Contact forces on a line: energy bounds for ABC with masses 1 : 1 : 2

Particles on a continuous line, at zero total momentum, have H = Σpᵢ²/2mᵢ − Σgᵢⱼ δ(xᵢ − xⱼ), with ħ = 1, masses m_A = 1, m_B = 1 and m_C = 2, and couplings g_AC = 1, g_BC = 1 and g_AB = 1, 2 or 5. Bound the bottom E of the spectrum of ABC, and test its stability.

Bounds given as decimals are rounded outwards (lower ones down, upper ones up), and decimal values of ε down. Percentages come from the printed numbers.

Pairs. If the kinetic energy is shared out as Σaᵢⱼpᵢⱼ², with pᵢⱼ conjugate to xᵢ − xⱼ, each attractive pair contributes at least −g²/4a. With μ the reduced mass, the naive a = 1/(4μ) drops the pairs' overall motion, and Hall and Post's a = (mᵢ + mⱼ)/(2μΣm) does not. Their optimized version also mixes spectators' momenta into each pᵢⱼ (particles are numbered alphabetically). Percentages are gaps to the best upper bound, relative to its size.
For g_AB = 1, the attractive pairs AB, AC and BC get a = (1/2, 3/8, 3/8) and E ≥ −1/2 − 2/3 − 2/3 = −11/6 (50%), or a = (1/2, 9/16, 9/16) and E ≥ −1/2 − 4/9 − 4/9 = −25/18 (14%). With p₁₂ = (p₁ − p₂)/2, p₁₃ = (p₁ − p₃)/2 − (1/8)p₂ and p₂₃ = (p₂ − p₃)/2 − (1/8)p₁, the shares can be a = (0.5867, 0.5289, 0.5289), rounded down, and E ≥ −1.372 (12%).
For g_AB = 2, the attractive pairs AB, AC and BC get a = (1/2, 3/8, 3/8) and E ≥ −2 − 2/3 − 2/3 = −10/3 (54%), or a = (1/2, 9/16, 9/16) and E ≥ −2 − 4/9 − 4/9 = −26/9 (34%). With p₁₂ = (p₁ − p₂)/2, p₁₃ = (p₁ − p₃)/2 + (1/26)p₂ and p₂₃ = (p₂ − p₃)/2 + (1/26)p₁, the shares can be a = (0.8200, 0.4225, 0.4225), rounded down, and E ≥ −2.403 (11%).
For g_AB = 5, the attractive pairs AB, AC and BC get a = (1/2, 3/8, 3/8) and E ≥ −25/2 − 2/3 − 2/3 = −83/6 (80%), or a = (1/2, 9/16, 9/16) and E ≥ −25/2 − 4/9 − 4/9 = −241/18 (74%). With p₁₂ = (p₁ − p₂)/2, p₁₃ = (p₁ − p₃)/2 + (3/10)p₂ and p₂₃ = (p₂ − p₃)/2 + (3/10)p₁, the shares can be a = (0.9753, 0.3086, 0.3086), rounded down, and E ≥ −8.029 (4.3%).

Orderings. Cut space into the orderings of the particles, and split each contact's g into shares y and y′ for the two orderings that meet there. In one ordering, give the particles numbers u that step up by y from left to right. Completing the squares |∂ᵢΨ + 2mᵢuᵢΨ|², with Σmu shifted to 0, absorbs those shares and leaves the energy ε = −2[Σmu² − (Σmu)²/Σm], so E ≥ min ε. One choice is y = g/2. Another is Barta's, 2mᵢuᵢ = −∂ᵢ ln ψ for ψ = exp(−Σκᵢⱼ|xᵢ − xⱼ|) with κ = μg, and then ε is ψ's local energy. Mirror images are counted together.
For g_AB = 1, κ = 1/2 (AB), 2/3 (AC) and 2/3 (BC).
ordering | ε for y = g/2 | 2mu from ψ | its ε
ABC | −11/8 | −7/6, −1/6, 4/3 | −41/36
ACB | −1 | −7/6, 0, 7/6 | −49/36
BAC | −11/8 | −7/6, −1/6, 4/3 | −41/36
Halving is limited by ABC, where u = (0, 1/2, 1) and E ≥ −2[9/4 − (5/2)²/4] = −11/8 (13%). Barta's choice is limited by ACB, and gives E ≥ −49/36 (11%).
For g_AB = 2, κ = 1 (AB), 2/3 (AC) and 2/3 (BC).
ordering | ε for y = g/2 | 2mu from ψ | its ε
ABC | −3 | −5/3, 1/3, 4/3 | −17/9
ACB | −1 | −5/3, 0, 5/3 | −25/9
BAC | −3 | −5/3, 1/3, 4/3 | −17/9
Halving is limited by ABC, where u = (0, 1, 3/2) and E ≥ −2[11/2 − 4²/4] = −3 (39%). Barta's choice is limited by ACB, and gives E ≥ −25/9 (29%).
For g_AB = 5, κ = 5/2 (AB), 2/3 (AC) and 2/3 (BC).
ordering | ε for y = g/2 | 2mu from ψ | its ε
ABC | −99/8 | −19/6, 11/6, 4/3 | −257/36
ACB | −1 | −19/6, 0, 19/6 | −361/36
BAC | −99/8 | −19/6, 11/6, 4/3 | −257/36
Halving is limited by ABC, where u = (0, 5/2, 3) and E ≥ −2[97/4 − (17/2)²/4] = −99/8 (61%). Barta's choice is limited by ACB, and gives E ≥ −361/36 (30%).

Best shares. Maximizing min ε, with y + y′ ≥ g at each contact, is a convex problem, whose solution is rounded here. The last column compares its multipliers with the orderings' probabilities in the best one-term trial state shown below, each rounded so that they add up to 1. For g_AB = 1:
ordering | y | ε | probability
ABC | 0.5, 0.447 | −1.222 | 0.307 / 0.318
ACB | 0.553, 0.553 | −1.224 | 0.387 / 0.364
BAC | 0.5, 0.447 | −1.222 | 0.306 / 0.318
So E ≥ −1.224, and with six decimals in y, E ≥ −1.2223 (0.090%, 0.06 s).
For g_AB = 2:
ordering | y | ε | probability
ABC | 1, 0.264 | −2.168 | 0.329 / 0.348
ACB | 0.736, 0.736 | −2.167 | 0.342 / 0.304
BAC | 1, 0.264 | −2.168 | 0.329 / 0.348
So E ≥ −2.168, and with six decimals in y, E ≥ −2.1672 (0.42%, 0.01 s).
For g_AB = 5:
ordering | y | ε | probability
ABC | 2.5, −0.39 | −7.730 | 0.382 / 0.400
ACB | 1.39, 1.39 | −7.729 | 0.236 / 0.200
BAC | 2.5, −0.39 | −7.730 | 0.382 / 0.400
So E ≥ −7.730 (0.38%, 0.01 s).

Upper bounds. The state exp(−Σ c × gap between neighbours) is continuous if each rate c depends only on the two groups that the gap separates, and an ordering then has weight Π1/c, as does its mirror image.
For g_AB = 1, ψ has c = 7/6 (A|BC), 7/6 (B|AC) and 4/3 (C|AB), and the weighted mean of its ε gives E ≤ −1.219. A sum of six such terms gives −1.2212 (1 s).
For g_AB = 2, ψ has c = 5/3 (A|BC), 5/3 (B|AC) and 4/3 (C|AB), and the weighted mean of its ε gives E ≤ −15/7. Rates (1.6, 1.6, 1.4) give −2.1495, and a sum of six such terms gives −2.1582 (0.8 s).
For g_AB = 5, ψ has c = 19/6 (A|BC), 19/6 (B|AC) and 4/3 (C|AB), and the weighted mean of its ε gives E ≤ −703/92. Rates (3.2, 3.2, 1.6) give −7.680, and a sum of six such terms gives −7.701 (0.8 s).

Result. The same method bounds the fragments, whose energies are the break-up thresholds. For g_AB = 1, −1.2223 ≤ E ≤ −1.2212. The thresholds obey E(AC) ≥ −1/3, E(BC) ≥ −1/3 and E(AB) ≥ −1/4, so ABC is stable by at least 0.88. For g_AB = 2, −2.1672 ≤ E ≤ −2.1582. The thresholds obey E(AB) ≥ −1, E(AC) ≥ −1/3 and E(BC) ≥ −1/3, so ABC is stable by at least 1.1. For g_AB = 5, −7.730 ≤ E ≤ −7.701. The thresholds obey E(AB) ≥ −25/4, E(AC) ≥ −1/3 and E(BC) ≥ −1/3, so ABC is stable by at least 1.4.